Gap of a frustration-free condensate with 3 modes

N bosons with annihilators a, b, c have the Hamiltonian H/N, where H = B₁†B₁ + 2B₂†B₂ + 2B₃†B₃ + B₄†B₄ + 3B₅†B₅ and
B₁ = a² − ac
B₂ = a² − bc
B₃ = ab − ac
B₄ = ab − c²
B₅ = ac − bc
Bound the least nonzero level Δ as N → ∞.

All bounds are rounded outwards (lower ones down, upper ones up). The percentage width comes from the printed bounds.

H is a sum of positive terms hᵢⱼ, one for each pair of particles. On monomials in the creation operators it acts by differentiation, and is an integer matrix. Two particles: H = [[6,0,−1,−2,0], [0,3,−2,0,−2], [−2,−2,6,−3,0], [−4,0,−3,5,0], [0,−1,0,0,2]] on a²,ab,ac,bc,c²; and H = 0 on any other pair. So a pair term has norm at most 9.16.

Upper bounds. A condensate φ on which every B vanishes has zero energy. Move one boson to an eigenvector of the weighted sum of ∇B∇Bᵀ/|φ|². That state is an eigenstate of H/N up to an error of order 1/√N, so each nonzero eigenvalue x is at least Δ. For example, by amplitudes a:b:c,
0:1:0 has [[3,0,0], [0,0,0], [0,0,5]], x(x − 3)(x − 5) = 0, so Δ ≤ 3.
1:1:1 has [[13,−6,−7], [−6,8,−2], [−7,−2,9]]/3, x(3x² − 30x + 68) = 0, so Δ ≤ (15 − √21)/3 ≤ 3.473.

Lower bounds. H² sums products of pair terms that coincide (≥ 0), share one particle (T) or are disjoint (R ≥ 0). If T + tR ≥ κH for n particles and some fixed t, averaging over the n-subsets of N particles gives T + tR(n − 3)/(N − 3) ≥ κH(N − 2)/(n − 2). For large N the left side is at most H², so Δ ≥ κ/(n − 2). For n = 3, κ is the least generalized eigenvalue away from the zero mode. On the class of connected states on which H acts:
a³,a²b,a²c,ab²,abc,ac²,b²c,bc²,c³: H = [[18,0,−2,0,−2,0,0,0,0], [0,12,−4,0,−1,−2,−4,0,0], [−6,−4,18,0,−3,−2,0,−4,0], [0,0,0,6,−2,0,0,−2,0], [−12,−2,−6,−4,14,−4,−6,0,−6], [0,−2,−2,0,−2,14,0,−6,0], [0,−4,0,0,−3,0,10,0,0], [0,0,−4,−2,0,−6,0,12,0], [0,0,0,0,−1,0,0,0,6]], T = [[222,8,−48,8,−39,12,12,8,12], [24,106,−74,0,2,−30,−44,28,6], [−144,−74,242,20,−49,−12,34,−70,18], [24,0,20,18,−22,20,0,−26,12], [−234,4,−98,−44,172,−60,−78,40,−90], [36,−30,−12,20,−30,140,20,−90,0], [36,−44,34,0,−39,20,50,0,18], [24,28,−70,−26,20,−90,0,110,0], [12,2,6,4,−15,0,6,0,24]], κ = 0.5262
So Δ ≥ 0.526.

Lower bounds on Δ as n grows. Knabe's version uses only the n-particle gap ε and the pair term's norm, and the other columns are κ/(n − 2):
n | largest matrix | gap ε of H ≥ | Knabe (ε − 9.16)/(n − 2) | t = 0 | t = 1 | t = 100 | seconds
3 | 9 | 5.527 | none | 0.526 | 0.526 | 0.526 | 0.02
4 | 14 | 8.501 | none | 0.735 | 0.977 | 1.76 | 0.02
5 | 20 | 10.62 | 0.486 | 0.805 | 1.22 | 2.32 | 0.03
7 | 35 | 15.31 | 1.23 | 0.870 | 1.63 | 2.85 | 0.03
10 | 65 | 24.17 | 1.87 | 0.913 | 2.15 | 2.987 | 0.04
15 | 135 | 40.38 | 2.40 | 0.944 | 2.66 | 2.9963 | 0.1
25 | 350 | 70.73 | 2.67 | 0.968 | 2.84 | 2.9980 | 0.7

So 2.9980 ≤ Δ ≤ 3, a width of 0.067% of the upper bound. A worst state (uncertified) at n = 25, t = 100 has mean composition 4:96:≈0%, against 0:100:0% for the best condensate above.